Pairing of 13 active neutrons in the orbits below ²⁰⁸Pb: quasi-spin bounds

Above a frozen core, the model keeps four levels (i13/2, p3/2, f5/2, p1/2) at ε = 0, 0.7, 1, 1.6 MeV, with room for 7, 2, 3, 1 time-reversed pairs. Of the 13 neutrons, one in f5/2 stays unpaired (seniority 1), and its fixed energy 1 is left out. With p_j pairs in level j, and S₊ = Σ S_j₊ creating a pair in any state,
H = 1.4 p₂ + 2 p₃ + 3.2 p₄ − G S₊S₋, G = 0.06 MeV.
Bound the lowest energy E in this sector.

Bounds are rounded outwards (lower ones down, upper ones up), and the terms that go into them to the safe side. Gaps come from the printed numbers, unless stated otherwise.

Blocking leaves Ω = 7, 2, 2, 1 places for 6 pairs. The levels are quasi-spins 7/2, 1, 1, 1/2, with S_j₊S_j₋ = p_j(Ω_j − p_j + 1). The Fermi sea p = (6, 0, 0, 0) gives E ≤ 0 − 0.06·(6·2) = −0.72. The total quasi-spin is ≤ 6, so its Casimir gives S₊S₋ ≤ 6·7 = 42 and E ≥ 0 − 0.06·42 = −2.52. The state φ that attains 42 fills each level to 1/2, and has energy (1/2)·10 − 2.52 ≤ 2.4800.

Schur complement. The state φ draws 6 of 12 places without replacement, so its energy variance is (6·6/11)·[22.16/12 − (10/12)²] ≤ 3.77091. Orthogonal to φ the quasi-spin is ≤ 5, so S₊S₋ ≤ 5·6 and H ≥ 0 − 0.06·30 = −1.8. The lower root of (2.48 − E)(−1.8 − E) = 3.77091 gives E ≥ −2.5498.

Barta. No off-diagonal element of H is positive, so E is at least the least local energy Hψ/ψ of any ψ > 0. With the amplitude Π x_j^p_j on each placement of the 6 pairs, Hψ/ψ = Σ 2ε_j p_j − G[6 + (Σ p_j/x_j)(Σ (Ω_j − p_j) x_j)]. For x = 1, 0.1804, 0.1804, 0.1543, the five lowest of the 18 fillings p and the highest are
(2, 2, 2, 0): 6.8 − 0.06·(6 + 24.17295·5.1543) ≥ −1.0357
(1, 2, 2, 1): 10 − 0.06·(6 + 29.65384·6) ≥ −1.0354
(6, 0, 0, 0): 0 − 0.06·(6 + 6·1.8759) ≥ −1.0354
(4, 2, 0, 0): 2.8 − 0.06·(6 + 15.08648·3.5151) ≥ −0.7419
(3, 2, 1, 0): 4.8 − 0.06·(6 + 19.62972·4.3347) ≥ −0.6654
(3, 0, 2, 1): 7.2 − 0.06·(6 + 20.56736·4.3608) ≥ 1.4585
So E ≥ −1.0357.

Two-level pieces. Write H as a sum of three pieces, each with one step of the spectrum and a share of G, so that E is at least the sum of their minima. With q pairs above level k, a piece is tridiagonal in q, for two quasi-spins that Perron–Frobenius makes maximal.
k | piece | quasi-spins | q | lowest ≥
1 | 1.4 q − 0.05988 S₊S₋ | 7/2, 5/2 | 0 to 5 | −0.94527
2 | 0.6 q − 0.00006 S₊S₋ | 9/2, 3/2 | 0 to 3 | −0.00145
3 | 1.2 q − 0.00006 S₊S₋ | 11/2, 1/2 | 0 to 1 | −0.00217
Piece 1 has diagonal (−0.71856, 0.2024, 1.36288, 2.76288, 4.4024, 6.28144) and off-diagonal −0.05988·(√60, √120, 12, √120, √60). Shifted by 0.94527, its pivots are 0.227, 0.199, 0.143, 0.0950, 0.820, 7.0 > 0.
Piece 2 has diagonal (−0.00144, 0.59832, 1.19832, 1.79856) and off-diagonal −0.00006·(√72, 10, √72). Shifted by 0.00145, its pivots are 1.00×10⁻⁵, 0.574, 1.20, 1.8 > 0.
Piece 3 has diagonal (−0.00216, 1.19784) and off-diagonal −0.00006·(6). Shifted by 0.00217, its pivots are 1.00×10⁻⁵, 1.2 > 0.
Summing all three, E ≥ −0.9489.

Cauchy–Schwarz. With weights w = 0.81048, 0.10188, 0.06749, 0.02015 of sum 1, S₊S₋ ≤ Σ S_j₊S_j₋/w_j, so H ≥ Σ f_j(p_j) with convex f_j:
f₁ = −(0.06/0.81048) p(8 − p), increments −0.5182, −0.3702, −0.2221, −0.0740, 0.0740, 0.2221, 0.3702
f₂ = 1.4 p − (0.06/0.10188) p(3 − p), increments 0.2221, 1.4000
f₃ = 2 p − (0.06/0.06749) p(3 − p), increments 0.2220, 2.0000
f₄ = 3.2 p − (0.06/0.02015) p(2 − p), increments 0.2223
The 6 smallest increments end at 0.2220 (next: 0.2221) and give p = (5, 0, 1, 0), so E ≥ −1.11046 + 0 + 0.22195 + 0 ≥ −0.8886.

The projected BCS state (S₁₊ + 0.12 S₂₊ + 0.081 S₃₊ + 0.05 S₄₊)⁶|blocked⟩/6! has a squared norm of about 7.96, the t⁶ coefficient of (1 + t)⁷ (1 + 0.0144 t)² (1 + 0.006561 t)² (1 + 0.0025 t). It has ⟨p⟩ ≈ 5.88, 0.0798, 0.0368, 0.00706 and, from unrounded values, Σ 2ε_j⟨p_j⟩ ≤ 0.208046 and ⟨S₊S₋⟩ ≥ 18.111885, so E ≤ 0.208046 − 0.06·18.111885 ≤ −0.87866. Barta's least and greatest local energies Hψ/ψ for a converged ψ > 0 (18 components, 20 ms) give −0.87979 ≤ E ≤ −0.87978, with ⟨p⟩ ≈ 5.88, 0.0796, 0.0379, 0.00709. That upper bound is a gain of 0.15978 MeV on the sea, of which this projected state misses 0.70%.

The column G = 0.06 gives the gap from each lower bound above to −0.87978, as a share of that gain. The other two use their own gains, and retuned, unrounded bounds.
method | G = 0.015 | G = 0.06 | G = 0.24 | time
Casimir | 5570% | 1027% | 109% | <1 ms
Schur | 11933% | 1045% | 59% | <1 ms
Barta | 155% | 98% | 11% | 30 ms
two-level pieces | 34% | 43% | 10% | 30 ms
Cauchy–Schwarz | 0.15% | 5.5% | 66% | 40 ms